Energy bounds for the spin-½ transverse-field Ising chain with Thue–Morse bonds

An infinite chain has spins Sₙ of length ½ (ħ = 1). A bond of type A adds −SˣₙSˣₙ₊₁ to H, and one of type B adds −0.5 SˣₙSˣₙ₊₁. Each site adds −0.5 Sᶻₙ. The letters are those of the infinite word that A → AB, B → BA generates. Bound the ground-state energy per site, e.

Bounds are rounded outwards (lower ones down, upper ones up). Gaps come from the printed bounds.

The word begins ABBABAABBAABABBABAABABBA. The letter counts transform by [[1, 1], [1, 1]], with leading eigenvalue 2, so A and B have frequencies 1/2 and 1/2. Counting longer words in the substituted ones gives theirs likewise. Share each term equally among the windows of three spins that hold it. H is the sum of the windows' operators, so e is at least the mean of their lowest levels.

bonds | frequency | operator | lowest level
AA | 1/6 | −0.5 Sˣ₁Sˣ₂ − 0.5 Sˣ₂Sˣ₃ − (1/6) Sᶻ₁ − (1/6) Sᶻ₂ − (1/6) Sᶻ₃ | −0.3395
AB | 1/3 | −0.5 Sˣ₁Sˣ₂ − 0.25 Sˣ₂Sˣ₃ − (1/6) Sᶻ₁ − (1/6) Sᶻ₂ − (1/6) Sᶻ₃ | −0.3051
BA | 1/3 | −0.25 Sˣ₁Sˣ₂ − 0.5 Sˣ₂Sˣ₃ − (1/6) Sᶻ₁ − (1/6) Sᶻ₂ − (1/6) Sᶻ₃ | −0.3051
BB | 1/6 | −0.25 Sˣ₁Sˣ₂ − 0.25 Sˣ₂Sˣ₃ − (1/6) Sᶻ₁ − (1/6) Sᶻ₂ − (1/6) Sᶻ₃ | −0.2733

So e ≥ −0.3056.

On four spins equal shares give −0.3010. Shares may depend on the word, if they still add up along the chain. These optimized and rounded ones do better:

bonds | frequency | operator | lowest level
AAB | 1/6 | −0.28 Sˣ₁Sˣ₂ − 0.5 Sˣ₂Sˣ₃ − 0.14 Sˣ₃Sˣ₄ − 0.06 Sᶻ₁ − 0.22 Sᶻ₂ − 0.24 Sᶻ₃ − 0.02 Sᶻ₄ | −0.3299
ABA | 1/6 | −0.22 Sˣ₁Sˣ₂ − 0.22 Sˣ₂Sˣ₃ − 0.22 Sˣ₃Sˣ₄ − 0.04 Sᶻ₁ − 0.18 Sᶻ₂ − 0.18 Sᶻ₃ − 0.04 Sᶻ₄ | −0.2577
ABB | 1/6 | −0.22 Sˣ₁Sˣ₂ − 0.24 Sˣ₂Sˣ₃ − 0.12 Sˣ₃Sˣ₄ − 0.04 Sᶻ₁ − 0.2 Sᶻ₂ − 0.22 Sᶻ₃ | −0.2569
BAA | 1/6 | −0.14 Sˣ₁Sˣ₂ − 0.5 Sˣ₂Sˣ₃ − 0.28 Sˣ₃Sˣ₄ − 0.02 Sᶻ₁ − 0.24 Sᶻ₂ − 0.2 Sᶻ₃ − 0.06 Sᶻ₄ | −0.3229
BAB | 1/6 | −0.14 Sˣ₁Sˣ₂ − 0.56 Sˣ₂Sˣ₃ − 0.14 Sˣ₃Sˣ₄ − 0.02 Sᶻ₁ − 0.26 Sᶻ₂ − 0.26 Sᶻ₃ − 0.02 Sᶻ₄ | −0.3281
BBA | 1/6 | −0.12 Sˣ₁Sˣ₂ − 0.24 Sˣ₂Sˣ₃ − 0.22 Sˣ₃Sˣ₄ − 0.24 Sᶻ₂ − 0.2 Sᶻ₃ − 0.04 Sᶻ₄ | −0.2659

So e ≥ −0.2936.

From above, cut the chain into blocks in symmetrized ground states, so that cut bonds average to zero. For example, open blocks have ground energies −0.559 for A, −0.515 for B, −1.141 for AAB, −1.137 for ABA, −1.092 for ABB and −1.093 for BAB. Optimized cuts give e ≤ −0.270 for blocks of up to 2 spins, −0.2832 for 4, −0.2861 for 6, −0.2869 for 8, −0.2876 for 10, −0.2880 for 12 and −0.2882 for 14. With up to six, the main blocks are AABAB (30% of the spins), ABAAB (18%) and AABBA (12%). After 10 substitutions A and B become blocks of 1024 and 1024 spins that tile the chain with the frequencies of A and B. On them, matrix-product states of bond dimension 16 have energies of at most −296.59 and −296.64, so the mean energy over the mean length gives e ≤ −0.28966.

In the optimized lower bounds below, each window may pass to the next any operator on their common spins, which can beat the shares printed above. A gap is the distance to −0.28966, as a fraction of |e| ≈ 0.28966.

spins | words | equal shares | gap | optimized | gap | time
3 | 4 | −0.3056 | 5.5% | −0.2986 | 3.1% | 0.08 s
4 | 6 | −0.3010 | 3.9% | −0.2933 | 1.3% | 0.1 s
5 | 10 | −0.2985 | 3.1% | −0.2914 | 0.60% | 0.5 s
6 | 12 | −0.2969 | 2.5% | −0.29062 | 0.33% | 3 s

Hence −0.29062 ≤ e ≤ −0.28966. The lower bound comes from the optimized windows of six spins in this table, by a separate certificate that is not printed.